Temple's inequality for the transverse-field Ising model on an open chain of four sites

The bonds ⟨ij⟩ are 1–2, 2–3, 3–4. With Pauli matrices, H = Σ J ZᵢZⱼ − Σ h Xᵢ. Enclose the lowest eigenvalue E₀ for
  J = 1; h = 3

Bounds on energies and overlaps are rounded outwards (lower ones down, upper ones up). Percentages come from the rounded numbers as printed.

No off-diagonal element is positive, so by Perron–Frobenius some ground state is nonnegative and has every symmetry. Up to the site permutation (1 4)(2 3), and flipping all spins, the amplitudes (with their weights) are ψ₁ on ↑↑↑↑ (2), ψ₂ on ↓↑↑↑ (4), ψ₃ on ↑↓↑↑ (4), ψ₄ on ↓↓↑↑ (2), ψ₅ on ↓↑↓↑ (2), ψ₆ on ↓↑↑↓ (2). The weight w counts the configurations that share an amplitude. H is symmetric for the squared norm Σ wψ², and ⟨H⟩ = Σ wψ(Hψ)/Σ wψ². On the amplitudes, H acts as
  (Hψ)₁ = 3ψ₁ − 6ψ₂ − 6ψ₃
  (Hψ)₂ = −3ψ₁ + ψ₂ − 3ψ₄ − 3ψ₅ − 3ψ₆
  (Hψ)₃ = −3ψ₁ − ψ₃ − 3ψ₄ − 3ψ₅ − 3ψ₆
  (Hψ)₄ = −6ψ₂ − 6ψ₃ + ψ₄
  (Hψ)₅ = −6ψ₂ − 6ψ₃ − 3ψ₅
  (Hψ)₆ = −6ψ₂ − 6ψ₃ − ψ₆

Delete row and column 3. What is left maps (2, 3, 2, 3, 3) to (−12, −27, −16, −27, −21), so none of its levels is below the smallest entry-by-entry ratio of the second vector to the first (Barta). By interlacing, the second level of these equations is at least β = −9. Then ⟨(H − E₀)(H − β)⟩ ≥ 0 gives E₀ ≥ ⟨H⟩ − σ²/(β − ⟨H⟩), for a state of variance σ² with ⟨H⟩ < β (Temple), while E₀ ≤ ⟨H⟩.

ψ = (2, 3, 3, 3, 4, 3) has Hψ = (−30, −33, −39, −33, −48, −39), and
  ⟨ψ|ψ⟩ = 8 + 36 + 36 + 18 + 32 + 18 = 148
  ⟨ψ|Hψ⟩ = −120 − 396 − 468 − 198 − 384 − 234 = −1800
  ⟨Hψ|Hψ⟩ = 1800 + 4356 + 6084 + 2178 + 4608 + 3042 = 22068
So ⟨H⟩ = −1800/148 = −450/37 ≤ −12.1621 and σ² = 22068/148 − (1800/148)² ≈ 1.1899. In terms of the three sums, Temple's bound is (β⟨ψ|Hψ⟩ − ⟨Hψ|Hψ⟩)/(β⟨ψ|ψ⟩ − ⟨ψ|Hψ⟩), so E₀ ≥ [−9·(−1800) − 22068]/[−9·148 + 1800] = −163/13 ≥ −12.5385.

ψ = (9, 10, 12, 10, 14, 12) has Hψ = (−105, −125, −147, −122, −174, −144), and
  ⟨ψ|ψ⟩ = 162 + 400 + 576 + 200 + 392 + 288 = 2018
  ⟨ψ|Hψ⟩ = −1890 − 5000 − 7056 − 2440 − 4872 − 3456 = −24714
  ⟨Hψ|Hψ⟩ = 22050 + 62500 + 86436 + 29768 + 60552 + 41472 = 302778
So ⟨H⟩ = −24714/2018 ≤ −12.2467 and σ² = 302778/2018 − (24714/2018)² ≈ 0.0551. Then E₀ ≥ [−9·(−24714) − 302778]/[−9·2018 + 24714] = −1116/91 ≥ −12.2638. This state's squared overlap with the ground state is at least (β − ⟨H⟩)/(β − E₀) (Eckart), and so by the lower bound at least 0.994.

Hence −12.2638 ≤ E₀ ≤ −12.2467, a gap of 0.18% of the trial energy's depth below the best unsymmetrized configuration (at −3). Numerically (uncertified) E₀ ≈ −12.2506, so the lower bound has 77% of the slack.